The vertical singlet–triplet gap of heptafulvene, by partitioning

Heptafulvene, C₈H₈, is the planar ring C(CH₂)–CH–CH–CH–CH–CH–CH, numbered 1 to 7 in that order, with C8 on C1. The ring atoms lie on a circle in the yz plane, with z pointing from its centre to C1 and numbers increasing from +z towards +y, and outside bonds are radial (120° angles within substituents). Its bonds, and their symmetric copies, are C1–C2 = 1.47, C2–C3 = 1.36, C3–C4 = 1.45, C4–C5 = 1.36, C1–C8 = 1.37 and C–H = 1.09 Å. Ĥ is the Coulomb Hamiltonian of 8 π electrons (48 more are frozen) in 8 orbitals: π₁² π₂² π₃² π₄² of Hartree–Fock (RHF) in cc-pVDZ, and the 4 virtual π combinations closest to the STO-3G space. Its rounded integrals define a finite-basis problem, not the continuum one. Energies are in mEh, with totals counted from E(RHF) = −307.557 Eh. The Fock levels are π₁ −496 (17% on C1), π₂ −404 (25% on C1), π₃ −386 (26% each on C3 and C6), π₄ −257 (30% on C8), π₅ 162 (22% each on C2 and C7), π₆ 204 (34% on C8), π₇ 416 (27% each on C4 and C5) and π₈ 430 (34% on C1). Percentages are uncertified weights of orbitals on atoms and, below, of vectors in excitations i → a of the RHF determinant (only the largest are listed). The active orbitals are then relaxed to minimize the mean energy of the two states below (CASSCF), and keep their names.

Bound G = E(triplet) − E(singlet) between the lowest states of each spin in these orbitals (labels in C₂v), from growing sets of perturbatively selected configurations. Bounds are rounded outwards. Widths are taken from the printed bounds; other table entries, intermediate steps and diagnostics use unrounded values.

As an exception, the bounds on G come from the printed bounds on the two energies. The Ritz bound U is rounded up.

Each set starts from the heaviest configuration in its spin's lowest state, as found by an untimed diagonalization. The kept configurations give a Ritz bound U, with residual r. Replacing Ĥ's block among the others by anything smaller gives a lower bound, as a small Schur complement. Two choices are a flat floor q, and a scaled diagonal U + κ(D − U), with D each configuration's mean energy. The best q and κ are found from that whole block, and proved by Cholesky factorizations. For small r, the scaled bound is usually about U − e₂/κ, where e₂ = Σr²/(D − U) is the second-order correction.

The singlet (900 ¹A₁ states) starts from RHF's occupations. Its largest second-order terms are 9.54 (π₄² → π₆²), 5.93 (π₃ π₄ → π₅ π₆) and 5.20 (π₃² → π₅²). With a residual norm of 263.73 and q = 82, the flat bound is 42.69 − √(39.31² + 263.73²) ≈ −224.0.
kept | ms | U | ‖r‖ | q | flat bound | e₂ | κ | scaled bound | state that limits κ
1 | 450 | 3.4 | 264 | 82 | −224.0 | 91.0 | 0.14 | −209.5 | 26% π₄² → π₅²
5 | 430 | −15.8 | 251 | 102 | −217.5 | 72.1 | 0.21 | −192.0 | 24% π₄² → π₅²
20 | 400 | −47.7 | 222 | 161 | −200.1 | 48.4 | 0.35 | −160.0 | 18% π₃ → π₅
67 | 400 | −95.9 | 117 | 195 | −153.2 | 9.39 | 0.43 | −121.0 | 4.9% π₁ π₄² → π₅² π₆
175 | 540 | −102.9 | 90.5 | 378 | −125.9 | 4.88 | 0.48 | −115.0 | 4.7% π₁ π₄² → π₅² π₆
405 | 1000 | −107.7 | 46.8 | 417 | −112.9 | 1.19 | 0.60 | −110.0 | 5.4% π₂ π₃² → π₅² π₆
With 175 kept, the scaled bound is 5.8 under the uncertified −109.150, and the flat one 17. Plain U − e₂ is no bound: with 1 kept it gives −87.6, above that −109.150.

The triplet (1192 ³B₂ states) starts from π₄ → π₅. Left outside is a state that is 42% π₂ → π₅, too low for a useful κ. With a residual norm of 252.36 and q = 74, the flat bound is 88.37 − √(14.37² + 252.36²) ≈ −164.4.
kept | ms | U | ‖r‖ | q | flat bound | e₂ | κ | scaled bound | state that limits κ
1 | 640 | 102.8 | 252 | 74 | −164.4 | – | – | – | 42% π₂ → π₅
6 | 1200 | 78.3 | 242 | 111 | −155.9 | 86.7 | 0.08 | −143.5 | 31% π₃ → π₆
23 | 930 | 36.1 | 213 | 172 | −132.6 | 49.8 | 0.26 | −98.1 | 17% π₃ π₄ → π₅²
82 | 900 | 7.2 | 175 | 223 | −107.1 | 27.6 | 0.38 | −63.3 | 14% π₃ π₄ → π₆²
223 | 1000 | −17.7 | 111 | 438 | −50.2 | 8.92 | 0.49 | −38.7 | 2.7% π₁ π₂ π₃ π₄ → π₅ π₆ π₇ π₈
536 | 1900 | −26.4 | 67.2 | 471 | −37.5 | 2.70 | 0.62 | −31.3 | 2.6% π₁² π₄² → π₅ π₇² π₈
With 223 kept, the scaled bound is 8.9 under the uncertified −29.754, and the flat one 20. Plain U − e₂ is no bound: with 6 kept it gives −8.4, above that −29.754. Ignoring the signs outside the kept 223, as Gershgorin's discs do, would cut κ from 0.49 to −0.92.

Factorizations show that no other symmetry of either spin in this space falls below its bound. Row by row, with the better lower bound, G lies in [−167.8, 312.3], [−127.7, 270.3], [−50.4, 196.1], [32.6, 128.2], [64.2, 97.3] and [76.4, 83.6]. The last is [2.07, 2.28] eV, with a width of 9.1% of the uncertified |G| = 79.40 mEh. In this space the singlet is lower, as row 4 is the first to show.